Effective mass along ∇y from the ground state's density, in an orthorhombic lattice with space group Pnma

In the infinite continuum, H = −∇² + (∇²√ρ)/√ρ has ground state √ρ, where

ρ = 1 + 0.4 C₁ − 0.15 C₂ + 0.4 C₃
C₁ = cos x cos z
C₂ = sin y sin z
C₃ = sin 2x sin z

The coordinates are the phases of the reciprocal basis vectors, in which ∇² = ∂x² + 1.5∂y² + 0.5∂z². For small k along ∇y the lowest band is φ|k|². Bound φ = m/m*, which is also a mean-field condensate's superfluid fraction at this density.

Bounds are rounded outwards (lower ones down, upper ones up). Percentages come from the printed numbers.

For periodic u, the state √ρ exp(iκ(y + u)) has energy κ²J, where J = ⟨ρ|∇(y + u)|²⟩ is a mean over the cell. The best u is exact to order κ², so φ = min J/1.5. Subdividing the cell proves 0.37 ≤ ρ ≤ 1.63, so φ ≥ 0.37. By Cauchy–Schwarz, any conserved current also gives a lower bound. A uniform one gives φ ≥ 1/⟨1/ρ⟩ ≥ 0.90, and straight streamlines (Leggett) the mean of each line's harmonic mean, φ ≥ 0.99. At fixed y, ρ averages to 1, so no u(y) improves on φ ≤ 1.

Any u has a residual r = ∇·ρ∇(y + u), and correcting it would lower J by exactly ⟨r (−∇·ρ∇)⁻¹ r⟩. Replacing ρ there by its extremes puts the minimum between J − R/0.37 and J − R/1.63, where R = ⟨r (−∇²)⁻¹ r⟩. These six waves are needed, with −∇²f = tf:

wave | t | mean square
f₁ = cos y sin z | 2 | 1/4
f₂ = cos x cos y sin 2z | 4.5 | 1/8
f₃ = sin 2x cos y | 5.5 | 1/4
f₄ = sin 2y | 6 | 1/2
f₅ = sin 2x cos y cos 2z | 7.5 | 1/8
f₆ = sin 2y cos 2z | 8 | 1/4

∇y·∇C₁ = 0, ∇y·∇C₂ = 1.5 f₁ and ∇y·∇C₃ = 0. So u = 0 has r = −0.225 f₁ and R = 0.225²×(1/4)/2 ≈ 0.006328, giving 0.9885 ≤ φ ≤ 0.9975, which gains nothing from below. Next vary u in f₁.

−∇·(C₁∇f₁) = (5/4) f₂
−∇·(C₂∇f₁) = (3/4) f₄ − f₆
−∇·(C₃∇f₁) = (3/4) f₃ − (5/4) f₅

With coefficient c₁, J = 1.5 + 0.1125 c₁ + 0.5 c₁². Near its minimum, u = −0.11 f₁ has J ≈ 1.493675 and
r = −0.005 f₁ + 0.055 f₂ + 0.033 f₃ − 0.012375 f₄ − 0.055 f₅ + 0.0165 f₆.
Then R ≈ 0.000208 (its largest parts being 40% from f₂, 24% from f₅ and 24% from f₃), so 0.99540 ≤ φ ≤ 0.99570. The best u has the symmetry of ∇y·∇ρ, and all such waves up to a cutoff give:

symmetrized waves in u | J/1.5 ≤ | φ ≥ | φ ≤ | width/(1 − φ) | time
1 with t ≤ 2 | 0.99579 | 0.99539 | 0.99570 | 7.1% | 1 ms
3 with t ≤ 4.5 | 0.99573 | 0.99547 | 0.99567 | 4.6% | 1 ms
7 with t ≤ 6 | 0.995675 | 0.995548 | 0.995646 | 2.2% | 1 ms
16 with t ≤ 10.5 | 0.995629 | 0.995612 | 0.995625 | 0.30% | 0.9 ms
39 with t ≤ 18 | 0.9956227 | 0.9956203 | 0.9956222 | 0.043% | 1 ms
87 with t ≤ 30 | 0.99562188 | 0.99562140 | 0.99562177 | 0.0085% | 2 ms
196 with t ≤ 51 | 0.99562169 | 0.99562164 | 0.99562168 | 0.00091% | 5 ms

So 1.00439757 ≤ m*/m ≤ 1.00439762. Second order in ρ − 1 gives 1 − 0.006328/1.5, which is provably too high, by about 3.6% of 1 − φ. Along ∇x, φ lies in [0.93397, 0.93398], so that direction is heavier. Along ∇z, φ lies in [0.97945, 0.97946], so that direction is heavier.

Changing the modulation gives:

ρ | second order | certified φ
1 + 0.2 C₁ − 0.075 C₂ + 0.2 C₃ | 0.99895 | [0.99893, 0.99894]
1 − 0.15 C₂ + 0.4 C₃ | 0.99578 | [0.99568, 0.99570]
1 + 0.4 C₁ + 0.4 C₃ | 1 | 1
1 + 0.4 C₁ − 0.15 C₂ | 0.99578 | [0.99570, 0.99571]